Barta's bound for the XXZ model on a 13-site fragment of the face-centred cubic lattice

For 13 spins 1/2, H = Σ (−SᵢˣSⱼˣ − SᵢʸSⱼʸ + 2 SᵢᶻSⱼᶻ) over 27 bonds: 1–3, 1–4, 2–3, 2–5, 2–6, 2–7, 2–8, 3–4, 3–6, 3–8, 5–6, 5–7, 5–9, 5–10, 6–8, 6–9, 6–10, 7–8, 7–10, 7–11, 8–10, 8–11, 9–10, 9–12, 9–13, 10–11, 12–13. Bound the lowest energy E with total Sᶻ = 1/2, and the step from E to the lowest energy with Sᶻ = 3/2.

Bounds are rounded outwards (lower ones down, upper ones up) unless marked “about”, and the stars' minima are rounded down. Errors and the step's range come from the printed bounds.

Every exchange element is −1/2, though the graph has odd loops, so E ≥ min Hψ/ψ for any ψ > 0 on the 1716 configurations with 6 spins down. If a counts antiparallel bonds, ψ = 1 has Hψ/ψ = 13.5 − 1.5a. As a is at most 18 and averages 27×2×6×7/(13×12) = 189/13, −13.5 ≤ E ≤ −8.307.

Take ψ = tᵃ with t = 1.29. Exchanging an antiparallel bond's spins adds −½t^(the change in a) to the diagonal energy. The worst configuration at each a:
a | configurations | down spins of the worst | Hψ/ψ
18 | 68 | {1,5,6,7,8,12} | −4.5 − ½(4 + 8t⁻¹ + 4t⁻² + 2t⁻³) ≥ −11.269
17 | 254 | {1,6,7,8,10,12} | −3.5 − ½(4t + 4 + 8t⁻¹ + t⁻²) ≥ −11.482
16 | 344 | {1,3,7,8,10,12} | −2.5 − ½(2t² + 5t + 5 + 2t⁻¹ + t⁻² + t⁻³) ≥ −11.198
15 | 273 | {1,2,5,7,8,12} | −1.5 − ½(2t³ + 3t² + 3t + 4 + 3t⁻¹) ≥ −11.241
14 | 250 | {1,2,5,7,11,12} | −0.5 − ½(4t³ + 2t² + 6t + 2) ≥ −11.328
13 | 237 | {1,5,6,9,10,11} | 0.5 − ½(2t⁴ + 5t³ + 2t² + 2t + 2) ≥ −11.591
12 | 135 | {1,4,5,6,9,10} | 1.5 − ½(4t⁴ + 5t³ + 3t) ≥ −11.341
11 | 89 | {1,4,5,7,10,11} | 2.5 − ½(2t⁴ + 6t³ + 3t²) ≥ −9.206
10 | 43 | {1,4,7,8,10,11} | 3.5 − ½(t⁵ + 4t⁴ + 2t³ + 3t) ≥ −7.907
9 | 15 | {1…6} | 4.5 − ½(t⁵ + 2t⁴ + 3t³ + 3t²) ≥ −5.772
8 | 7 | {1,2,3,4,6,8} | 5.5 − ½(t⁵ + 4t⁴ + 3t³) ≥ −5.045
6 | 1 | {1,3,4,9,12,13} | 7.5 − ½(2t⁵ + 2t⁴ + 2t³) ≥ −0.989
So E ≥ −11.591. Raising t worsens the row a = 13, and lowering it a = 17. Numerically, those values of a hold 1.7% and 40% of the true state's weight.

For comparison, a star of d bonds with Sᶻ = m has its lowest level at −Δ/4 − ½√((d+1)²/4 + (Δ² − 1)m²) if |m| ≤ (d − 1)/2, where Δ = 2 is the zz coupling. Its polarized states, at Δd/4, lie higher. H is half the sum of the stars of 2, 3, 5 and 6 bonds around every site, with the minima −0.5 − ½√(1.5² + 3×0.5²), −0.5 − ½√(2² + 3×1²), −0.5 − ½√(3² + 3×2²) and −0.5 − ½√(3.5² + 3×2.5²), so E ≥ ½(−4×1.367 − 1.823 − 5×2.792 − 3×3.284) = −15.5515.

The eigenvector certifies −10.51946 ≤ E ≤ −10.51945. Barta's and Rayleigh's bounds, each optimized, with parameters counted after symmetry and errors relative to that upper end:
  tᵃ (1 parameter): −11.486 (9.2%) and −10.218 (2.9%)
  a factor per bond and site (20 parameters, 0.2 s): −11.043 (5.0%) and −10.495 (0.23%)
  + pairs at distance 2 (31 parameters, 0.2 s): −10.847 (3.1%) and −10.5121 (0.070%)
  + all pairs (31 parameters, 0.1 s): −10.847 (3.1%) and −10.5121 (0.070%)
Rayleigh's best t is about 1.448, and at its unrounded value Barta's bound is about −17.1.

With 5 spins down, such functions give [−10.056, −9.6561]. So by them alone the step lies between −10.056 + 10.5121 = 0.4561 and −9.6561 + 10.847 = 1.1909. That sector's eigenvector certifies [−9.66272, −9.66271], and the two eigenvectors narrow the difference to [0.85673, 0.85675].